Effective mass along ∇x from the ground state's density, in a tetragonal lattice with space group P4₁2₁2

In the infinite continuum, H = −∇² + (∇²√ρ)/√ρ has ground state √ρ, where

ρ = 1 − 0.15 C₁ − 0.35 C₂
C₁ = sin x cos z + sin x sin z + sin y cos z − sin y sin z
C₂ = sin 2x sin y + sin x sin 2y

The coordinates are the phases of the reciprocal basis vectors, in which ∇² = ∂x² + ∂y² + 1.5∂z². For small k along ∇x the lowest band is φ|k|². Bound φ = m/m*, which is also a mean-field condensate's superfluid fraction at this density.

Bounds are rounded outwards (lower ones down, upper ones up). Percentages come from the printed numbers.

For periodic u, the state √ρ exp(iκ(x + u)) has energy κ²J, where J = ⟨ρ|∇(x + u)|²⟩ is a mean over the cell. The best u is exact to order κ², so φ = min J. Subdividing the cell proves 0.21 ≤ ρ ≤ 1.79, so φ ≥ 0.21. By Cauchy–Schwarz, any conserved current also gives a lower bound. A uniform one gives φ ≥ 1/⟨1/ρ⟩ ≥ 0.89, and straight streamlines (Leggett) the mean of each line's harmonic mean, φ ≥ 0.91. At fixed x, ρ averages to 1, so no u(x) improves on φ ≤ 1.

Any u has a residual r = ∇·ρ∇(x + u), and correcting it would lower J by exactly ⟨r (−∇·ρ∇)⁻¹ r⟩. Replacing ρ there by its extremes puts the minimum between J − R/0.21 and J − R/1.79, where R = ⟨r (−∇²)⁻¹ r⟩. These 22 waves are needed, with −∇²f = tf:

wave | t | mean square
f₁ = cos x cos z + cos x sin z | 2.5 | 1/2
f₂ = cos 2x sin y | 5 | 1/4
f₃ = cos x sin 2y | 5 | 1/4
f₄ = sin x cos y | 2 | 1/4
f₅ = cos(x + y) cos z − cos(x − y) sin z | 3.5 | 1/2
f₆ = cos(x + y) sin z − cos(x − y) cos z | 3.5 | 1/2
f₇ = sin 2x | 4 | 1/2
f₈ = cos 2x cos z − cos 2x sin z | 5.5 | 1/2
f₉ = cos x sin y cos 2z | 8 | 1/8
f₁₀ = cos(2x + 2y) cos z − cos(2x − 2y) sin z | 9.5 | 1/2
f₁₁ = cos(2x + 2y) sin z − cos(2x − 2y) cos z | 9.5 | 1/2
f₁₂ = sin 3x cos y | 10 | 1/4
f₁₃ = sin 2x sin 2z | 10 | 1/4
f₁₄ = sin x cos 3y | 10 | 1/4
f₁₅ = cos(3x + y) cos z − cos(3x − y) sin z | 11.5 | 1/2
f₁₆ = cos(3x + y) sin z − cos(3x − y) cos z | 11.5 | 1/2
f₁₇ = cos(x + 3y) cos z − cos(x − 3y) sin z | 11.5 | 1/2
f₁₈ = cos(x + 3y) sin z − cos(x − 3y) cos z | 11.5 | 1/2
f₁₉ = sin 4x | 16 | 1/2
f₂₀ = sin 3x cos 3y | 18 | 1/4
f₂₁ = sin 4x cos 2y | 20 | 1/4
f₂₂ = sin 2x cos 4y | 20 | 1/4

∇x·∇C₁ = f₁ and ∇x·∇C₂ = 2 f₂ + f₃. So u = 0 has r = −0.15 f₁ − 0.7 f₂ − 0.35 f₃ and R = 0.15²×(1/2)/2.5 + 0.7²×(1/4)/5 + 0.35²×(1/4)/5 ≈ 0.03513, giving 0.832 ≤ φ ≤ 0.981, which gains nothing from below. Next vary u in f₁, f₂ and f₃.

−∇·(C₁∇f₁) = f₇ + 4 f₉ + (5/2) f₁₃
−∇·(C₂∇f₁) = −(1/8) f₅ − (1/8) f₆ − (7/8) f₁₀ − (7/8) f₁₁ − (9/8) f₁₅ − (9/8) f₁₆
−∇·(C₁∇f₂) = (3/4) f₅ + (3/4) f₆ + 2 f₈ − (3/2) f₁₀ + (3/2) f₁₁ − (7/4) f₁₅ − (7/4) f₁₆
−∇·(C₂∇f₂) = −(1/4) f₄ + (5/4) f₁₂ + (5/4) f₁₄ + 2 f₁₉ − (9/4) f₂₀ − (5/2) f₂₁
−∇·(C₁∇f₃) = (3/4) f₅ − (3/4) f₆ − (3/2) f₁₀ − (3/2) f₁₁ − (7/4) f₁₇ + (7/4) f₁₈
−∇·(C₂∇f₃) = (1/4) f₄ + (1/2) f₇ + (5/4) f₁₂ − (5/4) f₁₄ − (9/4) f₂₀ − (5/2) f₂₂

With coefficients c₁, c₂ and c₃, J = 1 + 0.15 c₁ + 0.35 c₂ + 0.175 c₃ + 1.25 c₁² + 1.25 c₂² + 1.25 c₃². Near its minimum, u = −0.06 f₁ − 0.14 f₂ − 0.07 f₃ has J ≈ 0.96488 and
r = 0.006125 f₄ − 0.021 f₅ − 0.00525 f₆ − 0.02125 f₇ − 0.042 f₈ − 0.036 f₉ + 0.065625 f₁₀ + 0.002625 f₁₁ − 0.091875 f₁₂ − 0.0225 f₁₃ − 0.030625 f₁₄ + 0.060375 f₁₅ + 0.060375 f₁₆ + 0.018375 f₁₇ − 0.018375 f₁₈ − 0.098 f₁₉ + 0.165375 f₂₀ + 0.1225 f₂₁ + 0.06125 f₂₂.
Then R ≈ 0.00204 (its largest parts being 19% from f₂₀, 15% from f₁₉ and 11% from f₁₀), so 0.9551 ≤ φ ≤ 0.9638. The best u has the symmetry of ∇x·∇ρ, and all such waves up to a cutoff give:

symmetrized waves in u | J ≤ | φ ≥ | φ ≤ | width/(1 − φ) | time
10 with t ≤ 5 | 0.9648 | 0.9555 | 0.9637 | 22% | 1 ms
22 with t ≤ 9 | 0.9646 | 0.9560 | 0.9636 | 20% | 0.9 ms
49 with t ≤ 14.5 | 0.9637 | 0.9586 | 0.9631 | 12% | 5 ms
114 with t ≤ 26 | 0.96255 | 0.96189 | 0.96247 | 1.5% | 2 ms
253 with t ≤ 43 | 0.962378 | 0.962303 | 0.962369 | 0.18% | 9 ms
423 with t ≤ 63 | 0.962361 | 0.962341 | 0.962359 | 0.048% | 23 ms

So 1.039113 ≤ m*/m ≤ 1.039133. Second order in ρ − 1 gives 1 − 0.03513, which is provably too high, by about 6.7% of 1 − φ. Along ∇z, φ lies in [0.9859, 0.9860], so that direction is lighter.

Changing the modulation gives:

ρ | second order | certified φ
1 − 0.075 C₁ − 0.175 C₂ | 0.9912 | [0.9910, 0.9911]
1 − 0.35 C₂ | 0.9694 | [0.9680, 0.9681]
1 − 0.15 C₁ | 0.9955 | [0.9954, 0.9955]